An electron in a hard sphere with an electric field

In atomic units and without spin, H = ½p² + 20z in the continuum ball r < 1, with ψ = 0 at its wall. Enclose E, the lowest level with L_z = 1. Levels are counted within that sector.

Bounds are rounded outwards (lower ones and floors down, upper ones up). Gaps come from the printed numbers.

Split off U = 20z, which is at least −20 in the ball. The rest separates, and local energies bound its first levels:
level | orbital | at least | with U = −20
1 | 2p | 10.09 | −9.91
2 | 3d | 16.60 | −3.40
3 | 4f | 24.41 | 4.41
4 | 3p | 29.83 | 9.83
5 | 5g | 33.47 | 13.47
6 | 4d | 41.35 | 21.35

Try f = r(1 − r)Y(1, 1), where Y(ℓ, m) are normalized spherical harmonics with Condon–Shortley signs.
  zY(1, 1) = r[(√5/5)Y(2, 1)], and ⟨r⟩ = 5/8.
With ⟨½p²⟩ = 21/2, E ≤ 10.5, and the variance is 63.08. Temple's bound E ≥ ⟨H⟩ − variance/(ρ − ⟨H⟩) needs a floor ρ under level 2 but above ⟨H⟩, and −3.40 is too low.

To raise it, replace U by sU − 20(1 − s), so that every level rises with s. A floor ρ for one level then stays valid at larger s. There, each negative root of (H − ρ)v = μ(H − ρ)²v in a basis gives a floor ρ + 1/μ for one of the levels below (Lehmann). With 105 polynomials, and each s chosen beforehand from their Ritz values:
s | floor used | new floors, from level 1 | seconds, given the matrices
0.35 | 21.35 for level 6 | −3.46, 3.48, 11.38, 16.65, 20.47 | 0.004
0.5 | 20.47 for level 5 | −1.00, 6.33, 14.33, 19.45 | 0.004
0.75 | 19.45 for level 4 | 2.76, 10.92, 19.20 | 0.004
1 | 19.20 for level 3 | 6.19, 15.28 | 0.003
With ρ = 15.28 as the floor for level 2, the single function f gives about 10.500 − 63.08/4.78, so E ≥ −3. Four orthogonal functions, each normalized, do better:
function | row of H | row of H² | coefficient
r(1 − r)Y(1, 1) | 10.50, 5.77, 0, 0 | 173.33, 173.21, 62.68, 39.39 | 10
r²(1 − r)Y(2, 1) | 5.77, 18.00, 6.51, 6.82 | 173.21, 540.87, 834.07, 328.33 | −6
r²(1 − r)(r − 7/10)Y(2, 1) | 0, 6.51, 48.19, 2.47 | 62.68, 834.07, 4063.76, 305.52 | 1
r³(1 − r)Y(3, 1) | 0, 6.82, 2.47, 27.50 | 39.39, 328.33, 305.52, 1239.12 | 1
That mixture has ⟨H⟩ ≈ 926.27/138 ≈ 6.71, ⟨H²⟩ ≈ 10025.64/138 ≈ 72.65 and variance 27.6, so 3.4 ≤ E ≤ 6.8.

Lehmann's lower bound is Temple's for the best mixture. Here it and Ritz's upper bound use polynomials in r, x, y and z that vanish at the wall, and Δ ≈ 9.09 is the distance to level 2.
degree | functions | Lehmann from 15.28 | Ritz | gap/Δ | seconds, given the matrices
2 | 1 | −3 | 11 | 1.5 | 0.002
3 | 3 | 4.7 | 7.4 | 0.30 | 0.002
4 | 6 | 6.08 | 6.43 | 0.039 | 0.003
5 | 10 | 6.178 | 6.221 | 0.0047 | 0.003
6 | 15 | 6.1926 | 6.1975 | 5.4e-4 | 0.003
8 | 28 | 6.195436 | 6.195511 | 8.3e-6 | 0.003
10 | 45 | 6.19550465 | 6.19550498 | 3.6e-8 | 0.004
The first floor, −3.40, is below E itself.

The best function has ⟨z⟩ ≈ −0.343 (f has 0), and its largest weights are 0.62961 on Y(1, 1), 0.31779 on Y(2, 1), 0.04898 on Y(3, 1), 0.00348 on Y(4, 1) and 1.4e-4 on Y(5, 1) (uncertified).

Scaling the applied field:
factor | steps in s | level 2's floor before | after | lower | upper
0.1 | 1 | 14.60 | 16.59 | 10.0496 | 10.0497
0.3 | 1 | 10.60 | 16.51 | 9.6910 | 9.6911
0.7 | 3 | 2.60 | 16.02 | 8.0466 | 8.0467
1 | 4 | −3.40 | 15.28 | 6.1955 | 6.1956
1.3 | 6 | −9.40 | 14.20 | 3.9663 | 3.9664